Order of two Bloch levels at M in a hexagonal lattice with space group P6mm

A particle in the infinite continuum has H = −∇² + V, with

V = 0.3 C₁ − 0.5 C₂ − 0.5 C₃
C₁ = cos x + cos y + cos(x − y)
C₂ = cos z
C₃ = [cos x + cos y + cos(x − y)] sin z

The coordinates are the phases bᵢ·r of the cell's reciprocal basis, so ∇² = ∂x² + ∂x∂y + ∂y² + 1.5∂z², with energies in units of ħ²b₁²/2m. Reciprocal vectors G = (h, j, l) have integer entries, and |G|² = h² + hj + j² + 1.5l².

At Bloch vector k = (1/2, 0, 0), sector A is odd under (x, y, z) → (−x, −x + y, z) and (−x, −y, z). Sector B is even under (−x, −x + y, z) and (x, x − y, z). Bound their lowest levels, E_A and E_B, and Δ = E_B − E_A.

Bounds are rounded outwards (lower ones down, upper ones up). Percentages, and bounds on Δ for this V, come from the printed numbers.

Term by term V ≥ −(0.3×3 + 0.5×1 + 0.5×3) = −2.9, and subdividing the cell proves V ≥ v = −1.36.

Sector A has symmetrized waves of kinetic energy 0.25, 1.75, 1.75, …, of which 13 are needed.

function | kinetic energy t | mean square
f₁ = sin(x/2) | 0.25 | 1/2
f₂ = sin(3x/2 − y) + sin(x/2 + y) | 1.75 | 1
f₃ = sin(x/2) sin z | 1.75 | 1/4
f₄ = sin(x/2) cos z | 1.75 | 1/4
f₅ = sin(3x/2) | 2.25 | 1/2
f₆ = sin(3x/2 − y) sin z + sin(x/2 + y) sin z | 3.25 | 1/2
f₇ = sin(3x/2 − y) cos z + sin(x/2 + y) cos z | 3.25 | 1/2
f₈ = sin(3x/2) sin z | 3.75 | 1/4
f₉ = sin(3x/2) cos z | 3.75 | 1/4
f₁₀ = sin(x/2) sin 2z | 6.25 | 1/4
f₁₁ = sin(x/2) cos 2z | 6.25 | 1/4
f₁₂ = sin(3x/2 − y) sin 2z + sin(x/2 + y) sin 2z | 7.75 | 1/2
f₁₃ = sin(3x/2) sin 2z | 8.25 | 1/4

C₁f₁ = −(1/2) f₁ + (1/2) f₂ + (1/2) f₅
C₂f₁ = f₄
C₃f₁ = −(1/2) f₃ + (1/2) f₆ + (1/2) f₈
Vf₁ = −0.15 f₁ + 0.15 f₂ + 0.25 f₃ − 0.5 f₄ + 0.15 f₅ − 0.25 f₆ − 0.25 f₈
C₁f₄ = −(1/2) f₄ + (1/2) f₇ + (1/2) f₉
C₂f₄ = (1/2) f₁ + (1/2) f₁₁
C₃f₄ = −(1/4) f₁₀ + (1/4) f₁₂ + (1/4) f₁₃
Vf₄ = −0.25 f₁ − 0.15 f₄ + 0.15 f₇ + 0.15 f₉ + 0.125 f₁₀ − 0.25 f₁₁ − 0.125 f₁₂ − 0.125 f₁₃

So f₁ has energy θ = 0.25 − 0.15 = 0.1, and squared couplings (after normalization) w₂ = 0.15²×2 = 0.045, w₃ = 0.25²/2 = 0.03125, w₄ = 0.5²/2 = 0.125, w₅ = 0.15² = 0.0225, w₆ = 0.25² = 0.0625 and w₈ = 0.25²/2 = 0.03125. Orthogonal to f₁ and f₄, H ≥ t + v ≥ 1.75 − 1.36 = 0.39. So E = −0.173 is a lower bound if the Schur complement of H − E on f₁ and f₄ is nonnegative. Each other function lowers that by at most the product of its couplings over t + v − E, which leaves 1/2 × [[a, b], [b, c]], with
a = 0.273 − 0.07625/0.563 − 0.0225/1.063 − 0.0625/2.063 − 0.03125/2.563 ≥ 0.0739
c = 0.8865 − 0.0225/2.063 − 0.01125/2.563 − 0.0390625/5.063 − 0.015625/6.563 − 0.0078125/7.063 ≥ 0.86
b = −0.25
As a > 0 and ac ≥ b², E_A ≥ −0.173. From above, f₁ + u f₄ has energy (0.1 − 0.5 u + 0.8 u²)/(1 + 0.5 u²), and u = 0.32 gives E_A ≤ 0.021.

Sector B starts at t = 0.25, 0.75, 1.75, …, of which twelve are needed.

function | t | mean square
g₁ = cos(x/2) | 0.25 | 1/2
g₂ = cos(x/2 − y) | 0.75 | 1/2
g₃ = cos(3x/2 − y) + cos(x/2 + y) | 1.75 | 1
g₄ = cos(x/2) cos z | 1.75 | 1/4
g₅ = cos(x/2) sin z | 1.75 | 1/4
g₆ = cos(3x/2) | 2.25 | 1/2
g₇ = cos(x/2 − y) cos z | 2.25 | 1/4
g₈ = cos(x/2 − y) sin z | 2.25 | 1/4
g₉ = cos(3x/2 − y) sin z + cos(x/2 + y) sin z | 3.25 | 1/2
g₁₀ = cos(3x/2 − 2y) + cos(x/2 − 2y) | 3.25 | 1
g₁₁ = cos(3x/2) sin z | 3.75 | 1/4
g₁₂ = cos(3x/2 − 2y) sin z + cos(x/2 − 2y) sin z | 4.75 | 1/2

C₁g₁ = (1/2) g₁ + g₂ + (1/2) g₃ + (1/2) g₆
C₂g₁ = g₄
C₃g₁ = (1/2) g₅ + g₈ + (1/2) g₉ + (1/2) g₁₁
Vg₁ = 0.15 g₁ + 0.3 g₂ + 0.15 g₃ − 0.5 g₄ − 0.25 g₅ + 0.15 g₆ − 0.5 g₈ − 0.25 g₉ − 0.25 g₁₁
C₁g₂ = g₁ + (1/2) g₃ + (1/2) g₁₀
C₂g₂ = g₇
C₃g₂ = g₅ + (1/2) g₉ + (1/2) g₁₂
Vg₂ = 0.3 g₁ + 0.15 g₃ − 0.5 g₅ − 0.5 g₇ − 0.25 g₉ + 0.15 g₁₀ − 0.25 g₁₂

Here θ = 0.25 + 0.15 = 0.4, and w₂ = 0.3² = 0.09, w₃ = 0.15²×2 = 0.045, w₄ = 0.5²/2 = 0.125, w₅ = 0.25²/2 = 0.03125, w₆ = 0.15² = 0.0225, w₈ = 0.5²/2 = 0.125, w₉ = 0.25² = 0.0625 and w₁₁ = 0.25²/2 = 0.03125. Keeping g₁ and g₂, with E = −0.17 below 1.75 − 1.36:
a = 0.57 − 0.20125/0.56 − 0.1475/1.06 − 0.0625/2.06 − 0.03125/2.56 ≥ 0.028
c = 0.92 − 0.17/0.56 − 0.125/1.06 − 0.1075/2.06 − 0.0625/3.56 ≥ 0.428
|b| = |0.3 − 0.1075/0.56 − 0.0625/2.06| ≤ 0.078
As a > 0 and ac ≥ b², E_B ≥ −0.17. From above, g₁ + u g₂ has energy (0.4 + 0.6 u + 0.75 u²)/(1 + u²), and u = −0.57 gives E_B ≤ 0.23.

So far −0.191 ≤ Δ ≤ 0.403, which leaves the order open. Now let P project on a sector's n functions of least kinetic energy, listed above or not. Ritz's upper bound ignores the rest. Schur's lower bound keeps the couplings to them, but lowers V to −1.36 among them. Aronszajn's lowers W = V + 1.36 ≥ 0 to WP(PWP)⁻¹PW, and also bounds the second level, which Temple's inequality needs.

sector | n | Ritz (upper) | Schur | Aronszajn | Temple | (upper − best lower)/splitting | time
A | 1 | 0.10 | −0.27 | −0.21 | −1.00 | 217% | 4 ms
A | 4 | −0.028 | −0.103 | −0.094 | −0.174 | 46% | 4 ms
A | 10 | −0.0652 | −0.0693 | −0.0690 | −0.0783 | 2.7% | 4 ms
A | 26 | −0.06815 | −0.06837 | −0.06837 | −0.06931 | 0.15% | 6 ms
A | 58 | −0.0683369 | −0.0683385 | −0.0683385 | −0.0683529 | 0.0011% | 10 ms
B | 1 | 0.40 | −0.73 | −0.64 | no bound | 729% | 5 ms
B | 5 | 0.17 | −0.04 | 0.00 | −0.46 | 119% | 5 ms
B | 11 | 0.088 | 0.068 | 0.069 | −0.018 | 13% | 5 ms
B | 27 | 0.07488 | 0.07429 | 0.07431 | 0.06752 | 0.40% | 6 ms
B | 67 | 0.0743961 | 0.0743939 | 0.0743939 | 0.0743421 | 0.0015% | 13 ms

Hence 0.1427308 ≤ Δ ≤ 0.1427346, and A is lower. Among all the levels at this k (uncertified), E_A is band 1 and E_B is band 2.

First-order perturbation theory gives Δ = 0.3. Second order gives 0.1 − 0.20125/1.5 − 0.0225/2 − 0.0625/3 − 0.03125/3.5 ≈ −0.0752 for A, which is provably too low, by about 4.8% of |Δ|. For B it gives 0.4 − 0.09/0.5 − 0.20125/1.5 − 0.1475/2 − 0.0625/3 − 0.03125/3.5 ≈ −0.0177, which is provably too low, by about 65% of |Δ|.

With λV in place of V, the two unrounded second-order sums predict Δ ≈ 0.3 λ − 0.2425 λ².

λ | predicted | certified Δ
−1 | −0.543 | [−0.597, −0.596]
0.25 | 0.0598 | [0.0614, 0.0615]
0.5 | 0.0894 | [0.101, 0.102]
1 | 0.0575 | [0.142, 0.143]
2 | −0.370 | [0.153, 0.154]
4 | −2.68 | [0.119, 0.120]